From DG towards DQG, one inequality at a time: doublet NiCH, (11e, 7o)

The model geometry, chosen for the doublet, is Cs, with these bond lengths in Å: Ni–C 1.63; C–H 1.12. Angle: H–C–Ni 148°. H is the Coulomb Hamiltonian of 11 electrons in the 7 natural orbitals of a ²A′ CASSCF/cc-pVDZ solution, with 12 inner orbitals (10 a′, 2 a″) kept full. This finite model is defined by its integrals in double precision, and its lower bounds say nothing about the continuum.

Orbitals (Cs labels; main atomic weights):
1 (a″): Ni 3d
2 (a′): σ(Ni–C, C–H); Ni 3d 72%, C 2s 17%
3 (a′): σ(Ni–C, C–H); C 2s 57%, Ni 3d 18%
4 (a′): Ni 3d
5 (a″): π(Ni–C); Ni 3d 64%, C 2p 35%
6 (a′): π*(Ni–C); C 2p 82%, Ni 3d 10%
7 (a″): π*(Ni–C); C 2p 62%, Ni 3d 36%

The determinant Φ with occupations |2222210⟩ and unpaired spins up lies at −1545.0138 hartree. E is H's lowest doublet eigenvalue, in millihartree (mEh) from there, and −E will be called the correlation energy. Starting from the DG lower bound, how much does each short violated inequality of type Q buy?

Energy bounds are rounded outwards (lower ones down, upper ones up). The gaps and percentages that follow come from the printed numbers.

⟨H⟩ is linear in the one- and two-electron density matrices (the moments), so its minimum under conditions that every state obeys is a lower bound, here certified in interval arithmetic. The minimizing moments are called the optimum. With annihilators a, occupations n = a†a and their total N, ⟨B†B⟩ ≥ 0 for any linear combination B of monomials aa (D), a†a† (Q) or a†a (G). With S_z = S = 1/2, the sum rules are ⟨X(N↑ − 6)⟩ = ⟨X(N↓ − 5)⟩ = ⟨XS₊⟩ = 0 for X = 1 or a†a.

Full CI (56 ²A′ functions) gives a state Ψ with the leading weights |2222210⟩ 0.785, |2222012⟩ 0.127, |2221121⟩ 0.043, |2222111⟩ 0.027, |2221022⟩ 0.011, |2221220⟩ 0.0043 and occupations 1.999, 1.999, 1.997, 1.941, 1.655, 1.058, 0.351. Ψ proves E ≤ −137.87 and is numerically exact, so a lower bound's gap to that is its own slack. DG gives E ≥ −191.3, a gap of 39% of the correlation energy, and DQG gives E ≥ −143.16 (3.8%, in 0.5 s). Each step below finds a few monomials that expose a violation in the last optimum, imposes the condition on all their combinations (a small block of its matrix), and minimizes again. Progress is given as a share of the way from DG to DQG. Moments are uncertified, and those of the DG optimum include the occupations 1.781, 1.973, 1.968, 1.756, 1.688, 1.005, 0.828.

Step 1. The optimum violates Q on orbital 1 [Ni 3d]. For B = a†₁↑a†₁↓, B†B = (1−n₁↑)(1−n₁↓) = 1 − n₁↑ − n₁↓ + n₁↑n₁↓ has the rounded mean 0.000 in Ψ, but −0.074 in that optimum. Then E ≥ −189.1, up by 2.2, and 4.6% of the way.

Step 2. The optimum violates Q on orbitals 4 [Ni 3d] and 6 [π*(Ni–C)]. Take B₁ = a†₄↓a†₆↑ and B₂ = a†₄↑a†₄↓.
rounded mean of | Ψ | after step 1
B₁†B₁ = (1−n₄↓)(1−n₆↑) = 1 − n₄↓ − n₆↑ + n₄↓n₆↑ | 0.000 | 0.033
B₂†B₂ = (1−n₄↑)(1−n₄↓) = 1 − n₄↑ − n₄↓ + n₄↑n₄↓ | 0.000 | −0.019
B₁†B₂ = (1 − n₄↓)a†₄↑a₆↑ | 0.000 | 0.083
The last column's −0.019 for B₂ is already impossible, and the cross term makes it worse. For B = B₁ − B₂, ⟨B†B⟩ = 0.033 − 0.019 − 2×0.083 = −0.152, against 0.000 in Ψ. Then E ≥ −186.7, up by 2.4, and 9.6% of the way.

Step 3. The optimum violates Q on orbitals 1, 4 [Ni 3d]. Take B₁ = a†₄↑a†₄↓ and B₂ = a†₁↑a†₁↓.
rounded mean of | Ψ | after step 2
B₁†B₁ = (1−n₄↑)(1−n₄↓) = 1 − n₄↑ − n₄↓ + n₄↑n₄↓ | 0.000 | 0.017
B₂†B₂ = (1−n₁↑)(1−n₁↓) = 1 − n₁↑ − n₁↓ + n₁↑n₁↓ | 0.000 | 0.000
B₁†B₂ = a₄↓a₄↑a†₁↑a†₁↓ = a†₁↑a†₁↓a₄↓a₄↑ | 0.000 | −0.086
In the last column B₂ has a mean square of about zero, which by Cauchy–Schwarz leaves no room for such a cross term. For B = B₁ + B₂, ⟨B†B⟩ = 0.017 + 0.000 − 2×0.086 = −0.155, against 0.000 in Ψ. Then E ≥ −183.5, up by 3.2, and 16% of the way.

Step 4. The optimum violates Q on orbitals 5 [π(Ni–C)] and 7 [π*(Ni–C)]. For B = a†₅↑a†₇↑, B†B = (1−n₅↑)(1−n₇↑) = 1 − n₅↑ − n₇↑ + n₅↑n₇↑ has the rounded mean 0.000 in Ψ, but −0.048 in that optimum. Then E ≥ −181.7, up by 1.8, and 20% of the way.

Step 5. The optimum violates Q on orbitals 5 [π(Ni–C)] and 7 [π*(Ni–C)]. For B = a†₅↓a†₇↑, B†B = (1−n₅↓)(1−n₇↑) = 1 − n₅↓ − n₇↑ + n₅↓n₇↑ has the mean 0.015 in Ψ, but −0.048 in that optimum. Then E ≥ −180.8, up by 0.9, and 22% of the way.

Step 6. The optimum violates Q on orbitals 4 [Ni 3d], 5 [π(Ni–C)] and 7 [π*(Ni–C)]. Take B₁ = a†₄↑a†₄↓ and B₂ = a†₅↓a†₇↑.
rounded mean of | Ψ | after step 5
B₁†B₁ = (1−n₄↑)(1−n₄↓) = 1 − n₄↑ − n₄↓ + n₄↑n₄↓ | 0.000 | 0.015
B₂†B₂ = (1−n₅↓)(1−n₇↑) = 1 − n₅↓ − n₇↑ + n₅↓n₇↑ | 0.015 | 0.000
B₁†B₂ = a₄↓a₄↑a†₅↓a†₇↑ = a†₅↓a†₇↑a₄↓a₄↑ | 0.000 | −0.067
In the last column B₂ has a mean square of about zero, which by Cauchy–Schwarz leaves no room for such a cross term. For B = B₁ + B₂, ⟨B†B⟩ = 0.015 + 0.000 − 2×0.067 = −0.119, against 0.015 in Ψ. Then E ≥ −179.6, up by 1.2, and 24% of the way.

Step 7. The optimum violates Q on orbitals 1, 4 [Ni 3d] and 6 [π*(Ni–C)]. Take B₁ = a†₄↓a†₆↑ and B₂ = a†₁↑a†₁↓.
rounded mean of | Ψ | after step 6
B₁†B₁ = (1−n₄↓)(1−n₆↑) = 1 − n₄↓ − n₆↑ + n₄↓n₆↑ | 0.000 | 0.045
B₂†B₂ = (1−n₁↑)(1−n₁↓) = 1 − n₁↑ − n₁↓ + n₁↑n₁↓ | 0.000 | 0.004
B₁†B₂ = a₆↑a₄↓a†₁↑a†₁↓ = a†₁↑a†₁↓a₆↑a₄↓ | 0.000 | 0.088
In the last column the cross term's size exceeds the Cauchy–Schwarz limit √(0.045×0.004) = 0.013. For B = B₁ − B₂, ⟨B†B⟩ = 0.045 + 0.004 − 2×0.088 = −0.127, against 0.000 in Ψ. Then E ≥ −179.0, up by 0.6, and 26% of the way.

Step 8. The optimum violates Q on orbitals 1 [Ni 3d], 5 [π(Ni–C)] and 7 [π*(Ni–C)]. Take B₁ = a†₁↑a†₁↓ and B₂ = a†₅↓a†₇↑.
rounded mean of | Ψ | after step 7
B₁†B₁ = (1−n₁↑)(1−n₁↓) = 1 − n₁↑ − n₁↓ + n₁↑n₁↓ | 0.000 | 0.008
B₂†B₂ = (1−n₅↓)(1−n₇↑) = 1 − n₅↓ − n₇↑ + n₅↓n₇↑ | 0.015 | 0.004
B₁†B₂ = a₁↓a₁↑a†₅↓a†₇↑ = a†₅↓a†₇↑a₁↓a₁↑ | 0.000 | −0.064
In the last column the cross term's size exceeds the Cauchy–Schwarz limit √(0.008×0.004) = 0.006. For B = B₁ + B₂, ⟨B†B⟩ = 0.008 + 0.004 − 2×0.064 = −0.116, against 0.015 in Ψ. Then E ≥ −177.9, up by 1.1, and 28% of the way.

Step 9. The optimum violates Q on orbitals 5 [π(Ni–C)] and 7 [π*(Ni–C)]. Take B₁ = a†₇↑a†₇↓ and B₂ = a†₅↑a†₅↓.
rounded mean of | Ψ | after step 8
B₁†B₁ = (1−n₇↑)(1−n₇↓) = 1 − n₇↑ − n₇↓ + n₇↑n₇↓ | 0.790 | 0.483
B₂†B₂ = (1−n₅↑)(1−n₅↓) = 1 − n₅↑ − n₅↓ + n₅↑n₅↓ | 0.138 | 0.070
B₁†B₂ = a₇↓a₇↑a†₅↑a†₅↓ = a†₅↑a†₅↓a₇↓a₇↑ | −0.309 | −0.249
In the last column the cross term's size exceeds the Cauchy–Schwarz limit √(0.483×0.070) = 0.184. For B = B₁ + 2B₂, ⟨B†B⟩ = 0.483 + 4×0.070 − 4×0.249 = −0.233, against 0.106 in Ψ. Then E ≥ −176.2, up by 1.7, and 31% of the way.

Step 10. The optimum violates Q on orbitals 1 [Ni 3d], 5 [π(Ni–C)] and 7 [π*(Ni–C)]. Take B₁ = a†₇↑a†₇↓, B₂ = a†₅↑a†₅↓ and B₃ = a†₁↑a†₁↓.
rounded mean of | Ψ | after step 9
B₁†B₁ = (1−n₇↑)(1−n₇↓) = 1 − n₇↑ − n₇↓ + n₇↑n₇↓ | 0.790 | 0.516
B₂†B₂ = (1−n₅↑)(1−n₅↓) = 1 − n₅↑ − n₅↓ + n₅↑n₅↓ | 0.138 | 0.106
B₃†B₃ = (1−n₁↑)(1−n₁↓) = 1 − n₁↑ − n₁↓ + n₁↑n₁↓ | 0.000 | 0.012
B₁†B₂ = a₇↓a₇↑a†₅↑a†₅↓ = a†₅↑a†₅↓a₇↓a₇↑ | −0.309 | −0.234
B₁†B₃ = a₇↓a₇↑a†₁↑a†₁↓ = a†₁↑a†₁↓a₇↓a₇↑ | −0.014 | −0.066
B₂†B₃ = a₅↓a₅↑a†₁↑a†₁↓ = a†₁↑a†₁↓a₅↓a₅↑ | 0.006 | −0.067
For B = B₁ + 2B₂ + 2B₃, the last column gives ⟨B†B⟩ = 0.516 + 4×0.106 + 4×0.012 − 4×0.234 − 4×0.066 − 8×0.067 = −0.748, against 0.098 in Ψ. Then E ≥ −173.3, up by 2.9, and 37% of the way.

Some later steps, taken in the same way:
step | type | the block's lowest eigenvalue | E ≥ | of the way | gap over −E
15 | Q | −0.039 | −168.2 | 48% | 22%
20 | Q | −0.021 | −164.6 | 55% | 19%
30 | Q | −0.034 | −161.4 | 62% | 17%
40 | Q | −0.014 | −159.8 | 65% | 16%

At step 10, withdrawing the block of step 1, 2, 3, 4, 5, 6, 7, 8, 9 or 10 would cost under 0.1, 1.1, 1.3, 1.0, under 0.1, 0.9, 0.3, 0.9, under 0.1 or 2.9 mEh. After step 40, the whole matrix still has an eigenvalue of −0.10 in Q.